Onsager's bound for 60 line charges in an anisotropic harmonic trap

60 classical line charges (or point vortices) move in a plane, each of charge q = 1. A pair at distance r has the energy −qq′ ln r, and the trap gives each particle (x² + 3y²)/2. Enclose the lowest energy E₀.

Bounds are rounded outwards (lower ones down, upper ones up). Gaps come from the printed bounds.

Onsager's idea is to smear each charge over a disc of radius a. By Newton's theorem that can only lower the repulsions, and it adds the self-energy q²(1/8 − ½ ln a). The result is a charged fluid, whose energy is convex in its density, so it can't lie below the fluid's equilibrium.

The fluid. A uniform ellipse with charge Q = 60 and semi-axes X, Y has the inner field 2Q(x/X, y/Y)/(X + Y). To cancel the trap it needs X(X + Y) = 120 and Y(X + Y) = 40. So (X + Y)² = 160, X = 9.4868 and Y = 3.1623. Its energy is Q²[3/8 − ½ ln((X + Y)/2)] = 3600[3/8 − ¼ ln(40)] = −1969.992.

Smearing also raises a particle's trap energy by (1/2)qa². The two costs are least at a² = (1/2)q, when the disc has the fluid's density, and then total q²(3/8 − ½ ln a). So a = 0.7071, and with the unrounded a each particle costs 0.54829. Subtracting 32.897 gives E₀ ≥ −2002.889.

The best of 300 numerical descents gives −2002.889 ≤ E₀ ≤ −2002.617. Smearing adds 7.500 to each of its second moments Σqx², which the table compares with the fluid's.
axis | fluid's edge | farthest particle | fluid's moment | crystal's | smeared crystal's
x | 9.49 | 8.89 | 1350 | 1343 | 1351
y | 3.16 | 2.52 | 150.0 | 142.2 | 149.7

Overlapping discs account for 15.5% of the gap (uncertified, from unrounded values): 115 pairs within 1.41, the closest at 1.20. The rest is the smeared crystal's energy above the fluid's. Relative to Σq² = 60, the gap is 0.45%. Other shapes, each at its best size, do no better:
smearing | lower bound | gap
hollow rings | −2005.79 | 5.3%
Gaussian clouds | −2004.05 | 2.4%